Solvable potentials from below for a three-term power-law potential in three dimensions

(a) A particle in three dimensions has H = −∇² + V with V = r/2 − 10/r + 6/r² (ħ²/2m = 1). E₀ < E₁ < … are its levels among radial states. Bound the first levels from below, each by its own solvable potential, and enclose the spacing E₁ − E₀.
(b) As in (a), with V = r − 10/r + 6/r².
(c) As in (a), with V = 9r − 10/r + 6/r².

Bounds are rounded outwards (lower ones down, upper ones up). Percentages and bounds on E₁ − E₀ come from the rounded numbers as printed.

(a) Here ∇²ψ = ψ″ + 2ψ′/r, with weight r².

By the min–max principle, V ≥ V₀ + C everywhere puts each level at least C above the matching level of V₀. The best V₀ can differ for each n.

Level n = 0. The Kratzer potential V₀ = 6/r² − 11/r has levels eₙ = −121/(4(n + 3)²). Since
  r(V − V₀ − 24/17) = r²/2 − 24r/17 + 1 = (1/2)(r − 24/17)² + 1/289 ≥ 0
min–max gives E₀ ≥ −121/36 + 24/17 = −1193/612.

Level n = 1. The Kratzer potential V₀ = 6/r² − 14/r has levels eₙ = −49/(n + 3)². Since
  r(V − V₀ − 14/5) = r²/2 − 14r/5 + 4 = (1/2)(r − 14/5)² + 2/25 ≥ 0
min–max gives E₁ ≥ −49/16 + 14/5 = −21/80.

Level n = 2. The Kratzer potential V₀ = 6/r² − 15/r has levels eₙ = −225/(4(n + 3)²). Since
  r(V − V₀ − 25/8) = r²/2 − 25r/8 + 5 = (1/2)(r − 25/8)² + 15/128 ≥ 0
min–max gives E₂ ≥ −9/4 + 25/8 = 7/8.

Upper bounds. The eigenvalues of H on any two-dimensional subspace, its Ritz values, lie above E₀ and E₁ in turn. Take φ = r^(5/2) e^(−7r/4) and the orthogonal χ = (r − 16/7)φ. Matrix elements are taken as (g, Hh) = ∫(g′h′ + Vgh). Averaging over the normalized φ², ⟨rⁿ⁺¹⟩/⟨rⁿ⟩ = 2(n + 8)/7, so ⟨1/r²⟩ = 7/24, ⟨1/r⟩ = 1/2, ⟨r⟩ = 16/7, ⟨r²⟩ = 288/49 and ⟨r³⟩ = 5760/343. Then
  (φ, Hφ) = ⟨r/2 + 49/16 − 75/(4r) + 49/(4r²)⟩ = 8/7 + 49/16 − 75/8 + 343/96 = −1073/672
  (φ, Hχ) = ⟨r²/2 + 215r/112 − 55/2 + 1613/(28r) − 28/r²⟩ = 144/49 + 215/49 − 55/2 + 1613/56 − 49/6 = 545/1176
  (χ, Hχ) = ⟨r³/2 + 87r²/112 − 6593r/196 + 3583/28 − 8104/(49r) + 64/r²⟩ = 2880/343 + 1566/343 − 26372/343 + 3583/28 − 4052/49 + 56/3 = 53/4116
  ‖χ‖² = ⟨r² − 32r/7 + 256/49⟩ = 288/49 − 512/49 + 256/49 = 32/49
The Ritz values solve (E + 1073/672)(E − 53/2688) = 297025/903168, so E₀ ≤ −1413/1792 − √((4345/5376)² + 297025/903168) < −1.77 and E₁ ≤ −1413/1792 + √((4345/5376)² + 297025/903168) < 0.21.

So −1.95 ≤ E₀ ≤ −1.77 and −0.27 ≤ E₁ ≤ 0.21, which gives 1.50 ≤ E₁ − E₀ ≤ 2.16. Numerically (not certified) the levels are −1.809, 0.182 and 1.538, so the lower bounds −1.95, −0.27 and 0.87 miss by 7.1%, 23% and 34% of the first spacing.

(b) Level n = 0. The Kratzer potential V₀ = 6/r² − 12/r has levels eₙ = −36/(n + 3)². Since
  r(V − V₀ − 48/17) = r² − 48r/17 + 2 = (r − 24/17)² + 2/289 ≥ 0
min–max gives E₀ ≥ −4 + 48/17 = −20/17.

Level n = 1. The Kratzer potential V₀ = 6/r² − 15/r has levels eₙ = −225/(4(n + 3)²). Since
  r(V − V₀ − 40/9) = r² − 40r/9 + 5 = (r − 20/9)² + 5/81 ≥ 0
min–max gives E₁ ≥ −225/64 + 40/9 = 535/576.

Level n = 2. The Kratzer potential V₀ = 6/r² − 18/r has levels eₙ = −81/(n + 3)². Since
  r(V − V₀ − 45/8) = r² − 45r/8 + 8 = (r − 45/16)² + 23/256 ≥ 0
min–max gives E₂ ≥ −81/25 + 45/8 = 477/200.

Upper bounds. Take φ = r^(5/2) e^(−2r) and the orthogonal χ = (r − 2)φ. Averaging over the normalized φ², ⟨rⁿ⁺¹⟩/⟨rⁿ⟩ = (n + 8)/4, so ⟨1/r²⟩ = 8/21, ⟨1/r⟩ = 4/7, ⟨r⟩ = 2, ⟨r²⟩ = 9/2 and ⟨r³⟩ = 45/4. Then
  (φ, Hφ) = ⟨r + 4 − 20/r + 49/(4r²)⟩ = 2 + 4 − 80/7 + 14/3 = −16/21
  (φ, Hχ) = ⟨r² + 2r − 30 + 219/(4r) − 49/(2r²)⟩ = 9/2 + 4 − 30 + 219/7 − 28/3 = 19/42
  (χ, Hχ) = ⟨r³ − 36r + 489/4 − 139/r + 49/r²⟩ = 45/4 − 72 + 489/4 − 556/7 + 56/3 = 31/42
  ‖χ‖² = ⟨r² − 4r + 4⟩ = 9/2 − 8 + 4 = 1/2
The Ritz values solve (E + 16/21)(E − 31/21) = 361/882, so E₀ ≤ 5/14 − √((47/42)² + 361/882) = 5/14 − √2931/42 < −0.93 and E₁ ≤ 5/14 + √((47/42)² + 361/882) = 5/14 + √2931/42 < 1.65.

So −1.18 ≤ E₀ ≤ −0.93 and 0.92 ≤ E₁ ≤ 1.65, which gives 1.85 ≤ E₁ − E₀ ≤ 2.83. Numerically (not certified) the levels are −0.943, 1.613 and 3.485, so the lower bounds −1.18, 0.92 and 2.38 miss by 9.3%, 27% and 43% of the first spacing.

(c) Level n = 0. The Kratzer potential V₀ = 6/r² − 18/r has levels eₙ = −81/(n + 3)². Since
  r(V − V₀ − 135/8) = 9r² − 135r/8 + 8 = 9(r − 15/16)² + 23/256 ≥ 0
min–max gives E₀ ≥ −9 + 135/8 = 63/8.

Level n = 1. The Kratzer potential V₀ = 6/r² − 24/r has levels eₙ = −144/(n + 3)². Since
  r(V − V₀ − 112/5) = 9r² − 112r/5 + 14 = 9(r − 56/45)² + 14/225 ≥ 0
min–max gives E₁ ≥ −9 + 112/5 = 67/5.

Level n = 2. The Kratzer potential V₀ = 6/r² − 30/r has levels eₙ = −225/(n + 3)². Since
  r(V − V₀ − 134/5) = 9r² − 134r/5 + 20 = 9(r − 67/45)² + 11/225 ≥ 0
min–max gives E₂ ≥ −9 + 134/5 = 89/5.

Upper bounds. Take φ = r⁴ e^(−9r/2) and the orthogonal χ = (r − 11/9)φ. Averaging over the normalized φ², ⟨rⁿ⁺¹⟩/⟨rⁿ⟩ = (n + 11)/9, so ⟨1/r²⟩ = 9/10, ⟨1/r⟩ = 9/10, ⟨r⟩ = 11/9, ⟨r²⟩ = 44/27 and ⟨r³⟩ = 572/243. Then
  (φ, Hφ) = ⟨9r + 81/4 − 46/r + 22/r²⟩ = 11 + 81/4 − 207/5 + 99/5 = 193/20
  (φ, Hχ) = ⟨9r² + 37r/4 − 301/4 + 740/(9r) − 242/(9r²)⟩ = 44/3 + 407/36 − 301/4 + 74 − 121/5 = 47/90
  (χ, Hχ) = ⟨9r³ − 7r²/4 − 1639r/18 + 6649/36 − 10714/(81r) + 2662/(81r²)⟩ = 572/27 − 77/27 − 18029/162 + 6649/36 − 5357/45 + 1331/45 = 3679/1620
  ‖χ‖² = ⟨r² − 22r/9 + 121/81⟩ = 44/27 − 242/81 + 121/81 = 11/81
The Ritz values solve (E − 193/20)(E − 3679/220) = 2209/1100, so E₀ ≤ 2901/220 − √((389/110)² + 2209/1100) < 9.4 and E₁ ≤ 2901/220 + √((389/110)² + 2209/1100) < 17.0.

So 7.8 ≤ E₀ ≤ 9.4 and 13.4 ≤ E₁ ≤ 17.0, which gives 4.0 ≤ E₁ − E₀ ≤ 9.2. Numerically (not certified) the levels are 9.19, 16.83 and 23.19, so the lower bounds 7.8, 13.4 and 17.8 miss by 18%, 45% and 71% of the first spacing.